Freezing one spin at a time: a lower bound for a 12-site piece of the triangular lattice in the Hubbard model

The sites, with one orbital each, lie on a triangular grid:

 1   2   3       4   5
       6   7   8   9  10
            11  12

The 19 nearest-neighbour bonds are 1–2–3, 4–5, 6–7–8–9–10, 11–12, 2–6, 3–6, 3–7, 4–8, 4–9, 5–9, 5–10, 7–11, 8–11, 8–12 and 9–12. The Hamiltonian is H = −t Σ hᵢⱼ + U Σ nᵢ↑nᵢ↓, where hᵢⱼ = Σσ (c†ᵢσ cⱼσ + h.c.) hops along a bond. Here t = 1 and U = 3, so energies are in units of t.

We bound E₀, the lowest energy of this finite lattice model with eight electrons, from below using only 12×12 matrices.

Bounds are rounded outwards (lower ones down, upper ones up), unless marked “about”. Gaps and percentages come from the printed numbers.

The one-electron levels are −3.617, −2.683, −1.773, −0.654, −0.201, 0.197, 0.820, 1, 1.218, 1.698, 1.843 and 2.153, so eight free electrons close a shell below a gap of 0.453. Minimizing the one-body part and the interaction separately gives about −17.45. From above, the best determinant found, with Sᶻ = 1, gives −13.600 and a Lanczos vector of spin 0 over 245,025 determinants gives E₀ ≤ −14.311, a correlation energy of 0.711.

Every multiplet has a state with four electrons of each spin. Write H = H↑ + H↓, where H↑ has the up spins' one-body terms and half of the interaction. The down electrons don't move in H↑ (a Falicov–Kimball model), so its minimum is found by freezing them on four sites, raising those by 1.5, and filling the lowest four levels. H↓ has the same minimum. There are 495 patterns, in 375 symmetry classes, and all were bounded in interval arithmetic in 0.02 s. These are the lowest eight and the highest two. A bond is cut if just one of its ends holds a frozen electron.

frozen on | equivalent patterns | bonds cut | moving electrons there | energy ≥
{3, 4, 10, 12} | 2 | 11 | 0.56 | −7.5663
{4, 10, 11, 12} | 1 | 9 | 0.57 | −7.5626
{3, 4, 10, 11} | 2 | 11 | 0.58 | −7.5562
{3, 4, 8, 10} | 2 | 11 | 0.60 | −7.5291
{4, 5, 10, 12} | 1 | 7 | 0.58 | −7.5224
{4, 7, 10, 12} | 1 | 12 | 0.58 | −7.5207
{4, 8, 10, 12} | 1 | 9 | 0.62 | −7.5076
{3, 4, 11, 12} | 2 | 10 | 0.58 | −7.5071
{3, 6, 7, 9} | 1 | 9 | 1.01 | −6.9455
{2, 3, 6, 7} | 1 | 3 | 1.00 | −6.7693

With {3, 4, 10, 12} frozen, the filled levels are −3.275, −2.329, −1.495 and −0.468, and the next is 0.436. Before rounding, the filled levels add up to the table's first energy, so E₀ ≥ 2×(−7.5663) = −15.1326. That closes 74% of the distance from −17.45 to the upper bound and leaves 116% of the correlation energy.

Nothing yet makes the frozen and the moving electrons share one density, as the two spins do at Sᶻ = 0 in any multiplet. Adding Σ wᵢ(nᵢ↑ − nᵢ↓) to H↑ and subtracting it from H↓ leaves H unchanged, and keeps the halves mirror images. A moving electron now pays wᵢ and a frozen one −wᵢ. The table gives mean densities per spin and site for the pattern above, each rounded on its own, and tuned values of w, with w₁ = 0.

equivalent sites | frozen | moving | trial state | w
1 | 0 | 0.57 | 0.45 | 0
2 | 0 | 0.48 | 0.43 | 0.1
3, 6 | 1/2 | 0.31 | 0.33 | 0.02
4 | 1 | 0.12 | 0.22 | −0.06
5 | 0 | 0.41 | 0.32 | 0.04
7 | 0 | 0.42 | 0.39 | 0.05
8 | 0 | 0.38 | 0.32 | 0.07
9 | 0 | 0.38 | 0.31 | 0.05
10 | 1 | 0.12 | 0.28 | −0.03
11 | 0 | 0.36 | 0.31 | 0.05
12 | 1 | 0.14 | 0.32 | 0.01

lowest patterns now | bonds cut | filled levels' sum ≥ | Σw over the pattern | energy ≥
{3, 4, 10, 11} | 11 | −7.4103 | −0.02 | −7.3903
{3, 5, 8, 10} | 11 | −7.2884 | 0.1 | −7.3884
{1, 2, 5, 7} | 9 | −7.1981 | 0.19 | −7.3881
{1, 2, 7, 11} | 7 | −7.1881 | 0.2 | −7.3881
{1, 2, 7, 9} | 11 | −7.1880 | 0.2 | −7.3880
{3, 4, 11, 12} | 10 | −7.3674 | 0.02 | −7.3874

So E₀ ≥ 2×(−7.3903) = −14.7806, and the gap shrinks by 43%, to 66% of the correlation energy. For other U and electron numbers N the same steps give:

U | N | a lowest pattern at w = 0 | bonds cut | E₀ ≥ | with tuned w | E₀ ≤ (determinant)
−4 | 8 | {2, 5, 7, 12} | 13 | −26.318 | −26.008 | −23.832
0.5 | 8 | {4, 10, 11, 12} | 9 | −16.968 | −16.803 | −16.745
2 | 8 | {4, 10, 11, 12} | 9 | −15.756 | −15.409 | −14.688
4 | 8 | {3, 4, 10, 12} | 11 | −14.620 | −14.269 | −12.572
8 | 8 | {1, 4, 10, 11} | 9 | −13.317 | −12.908 | −9.564
16 | 8 | {1, 3, 5, 10} | 7 | −12.356 | −11.804 | −7.608
3 | 2 | {1} | 1 | −7.233 | −6.949 | −6.836
3 | 4 | {1, 10} | 3 | −12.400 | −11.791 | −11.435
3 | 6 | {1, 10, 12} | 6 | −15.187 | −14.395 | −13.750
3 | 10 | {1, 3, 6, 9, 11} | 13 | −13.970 | −13.520 | −11.816
3 | 12 | {3, 5, 6, 8, 9, 11} | 14 | −11.777 | −10.650 | −8.512
3 | 14 | {2, 3, 6, 7, 8, 9, 11} | 8 | −6.822 | −5.985 | −4.062